Sum-rule bounds on the Van Vleck susceptibility of nitrate

Nitrate, NO₃⁻, is trigonal planar, in the yz plane with one bond along z. It has N–O = 1.25 Å. Ĥ is the Coulomb Hamiltonian of 10 electrons (22 more are frozen) in 10 orbitals: 4e′⁴ 1e″⁴ 1a₂′² of Hartree–Fock (RHF) in aug-cc-pVDZ, and the 5 virtual combinations spanning their coupled response to a magnetic field along x. Its rounded integrals define a finite-basis problem, not the continuum one. Energies are in Eh, with totals counted from E(RHF) = −278.975 Eh. The Fock levels are 4e′ −0.296 (99% on O), 1e″ −0.243 (100% on O), 1a₂′ −0.227 (100% on O), v₁ 0.846, v₂ 1.235 and v₃ 1.337. Percentages are uncertified weights of orbitals on sets of like atoms and, below, of vectors in excitations i → a of the RHF determinant (only the largest are listed).

ψ is the lowest of 4936 ¹A₁ states (in C₂v). An excited state n, at ω above it, has strength s = |⟨n|L_x|ψ⟩|², with the electrons' angular momentum taken about the centre of nuclear charge. Bound ξ_xx = ½Σs/ω in atomic units, from the sums m_k = Σsωᵏ, which are expectation values in ψ, and a sharp floor under ω. Bounds are rounded outwards. Widths are taken from the printed bounds; other table entries, intermediate steps and diagnostics use unrounded values.

L_x takes ψ into 4836 excited ¹B₂ states, as 41% 4e′ → v₃, 30% 1e″ → v₂ and 28% 1a₂′ → v₁. The lowest (97% 1a₂′ → v₁) has ω ≥ Δ = 0.751. Both ψ and Δ come from an untimed diagonalization, and are then verified. The sums are m₀ = 40.9012, m₁ = 44.4112, m₂ = 50.8339 and m₃ = 60.6627. Putting every ω at Δ gives Unsöld's ξ_xx ≤ ½m₀/Δ = 20.451/0.751 ≈ 27.3. The mean is a₁ = m₁/m₀ = 1.0858, so by convexity ξ_xx ≥ 20.451/1.0858 ≈ 18.8. With the variance b₁² = m₂/m₀ − a₁² ≈ 0.0638, the worst case is a 2×2 matrix with elements a₁, b₁ and a* that has one level at Δ. That needs a* = 0.751 + 0.0638/(1.0858 − 0.751) ≈ 0.942, so ξ_xx ≤ 20.451/(1.0858 − 0.0638/0.9417) ≈ 20.1. From m₃ the true element is a₂ ≈ 1.007, and 20.451/(1.0858 − 0.0638/1.007) > 20.001 is a lower bound again. In general the sums through m_2k fix k Lanczos steps, and ξ_xx = ½m₀/(a₁ − b₁²/(a₂ − b₂²/…)). As the derivatives of 1/ω alternate in sign, this is too low when cut off after a_k (Gauss), and too high when closed by the a* that puts a pole at Δ (Radau):
k | a_k | b_k | a* | ξ_xx ≥ | ≤ | width/middle
1 | 1.086 | 0.2527 | 0.9417 | 18.8 | 20.1 | 6.7%
2 | 1.007 | 0.2251 | 1.522 | 20.001 | 20.045 | 0.22%
3 | 2.098 | 0.7502 | 1.728 | 20.0322 | 20.0381 | 0.029%

The 3 steps take 83 ms. At k = 2, Gauss puts the rounded strengths 17.32 at 0.791 and 23.59 at 1.302, and Radau 14.08 at 0.751, 25.35 at 1.240 and 1.48 at 1.624. The uncertified spectrum's main lines are 13.7 at 0.752 (97% 1a₂′ → v₁), 9.74 at 1.120 (97% 1e″ → v₂) and 17.4 at 1.329 (95% 4e′ → v₃). Radau's pole at Δ gives 47% of its bound, and the real level 46% of ξ_xx. The upper side has 15% of the unrounded slack.

For comparison, coupled Hartree–Fock with all electrons and all of aug-cc-pVDZ gives ξ_xx = 29.4 (uncertified).